The Neumann gap of a polyomino of 16 squares

· A B C · ·
· D E · · ·
· F G H I J
K L M N O ·
P · · · · ·

With ∂ψ/∂n = 0 on the boundary of these 16 unit squares, the continuum −∇² has λ₁ = 0. Bound λ₂. Where is its eigenfunction steepest?

Bounds are rounded outwards (lower ones down, upper ones up). Widths come from the printed bounds.

Let m be the mean of ψ on a square. Over adjacent pairs, Σ(m − m′)² ≤ ∫|∇ψ|², and the variance within the squares is at most ∫|∇ψ|²/π². Adding the variances between and within them gives 1/λ₂ ≤ 1/a + 1/π², where a is the gap of the squares' graph Laplacian.

Dropping AD, DF, LM, MN and NO leaves a tree. Join every pair of squares by its path. By Cauchy–Schwarz, 16/a is at most the largest total length of the paths through one link.

link | smaller side | sizes | each side's summed distances to it | total length
EG | ABCDE | 5, 11 | 6, 22 | 5×11 + 11×6 + 5×22 = 231
GH | HIJNO | 5, 11 | 6, 22 | 5×11 + 11×6 + 5×22 = 231
FG | FKLP | 4, 12 | 6, 23 | 4×12 + 12×6 + 4×23 = 212
FL | KLP | 3, 13 | 3, 35 | 3×13 + 13×3 + 3×35 = 183
BE | ABC | 3, 13 | 2, 34 | 3×13 + 13×2 + 3×34 = 167
HI | IJO | 3, 13 | 2, 34 | 3×13 + 13×2 + 3×34 = 167
KL | KP | 2, 14 | 1, 48 | 2×14 + 14×1 + 2×48 = 138
KP | P | 1, 15 | 0, 62 | 15 + 62 = 77
AB | A | 1, 15 | 0, 48 | 15 + 48 = 63
BC | C | 1, 15 | 0, 48 | 15 + 48 = 63
IJ | J | 1, 15 | 0, 48 | 15 + 48 = 63
IO | O | 1, 15 | 0, 48 | 15 + 48 = 63
DE | D | 1, 15 | 0, 38 | 15 + 38 = 53
HN | N | 1, 15 | 0, 38 | 15 + 38 = 53
GM | M | 1, 15 | 0, 32 | 15 + 32 = 47

So a ≥ 16/231 and λ₂ ≥ 0.0687. The full Laplacian has the diagonal (2, 3, 1, 3, 3, 3, 4, 3, 3, 1, 2, 3, 3, 3, 2, 1). With 0.222 taken off it, the pivots are 1.78, 2.22, 0.327, 1.88, 0.330, 0.028, −466, 2.78, 2.42, 0.364, 1.78, 2.24, 2.55, 1.94, 0.0033, 0.060. Only G's is negative, so a > 0.222 and λ₂ ≥ 0.217. From above, try a bilinear ψ with these corner values:

  · −11 −11 −13 −13   ·   ·
  ·  −9  −9 −11 −14   ·   ·
  ·  −6  −5   0  11  17  19
 −5  −4  −1   5  11  16  19
 −5  −4   0   6  12  14   ·
 −5  −5   ·   ·   ·   ·   ·

Summed from A to P, ∫|∇ψ|² = (24 + 48 + 24 + 76 + 400 + 82 + 304 + 496 + 184 + 40 + 6 + 76 + 222 + 222 + 84 + 4)/6 = 382, ∫ψ² = (3612 + 4380 + 5862 + 1930 + 1594 + 616 + 154 + 1882 + 6898 + 11362 + 732 + 220 + 336 + 2712 + 6360 + 814)/36 = 1374 and ∫ψ = −1/2. Without its mean, ψ gives λ₂ ≤ 0.279. On triangles of diameter h, Crouzeix–Raviart elements with Liu's correction, and conforming linear ones, give these lower and upper bounds:

h | edges | lower | upper | width/upper | time
1 | 108 | 0.236 | 0.280 | 16% | 9 ms
1/2 | 408 | 0.248 | 0.265 | 6.4% | 20 ms
1/4 | 1584 | 0.2529 | 0.2593 | 2.5% | 40 ms
1/8 | 6240 | 0.2548 | 0.2573 | 0.97% | 0.3 s (also bounding λ₃ to λ₆)

As the last mesh also gives λ₃ ≥ 0.308, the level is simple. An accurate trial state spends these percentages of its kinetic energy in each square, uncertified:

 ·  1  3  2  ·  ·
 ·  5 16  ·  ·  ·
 ·  5 16 19  8  2
<1  3  8  9  3  ·
<1  ·  ·  ·  ·  ·

E, G and H take 51% of it, on 19% of the area.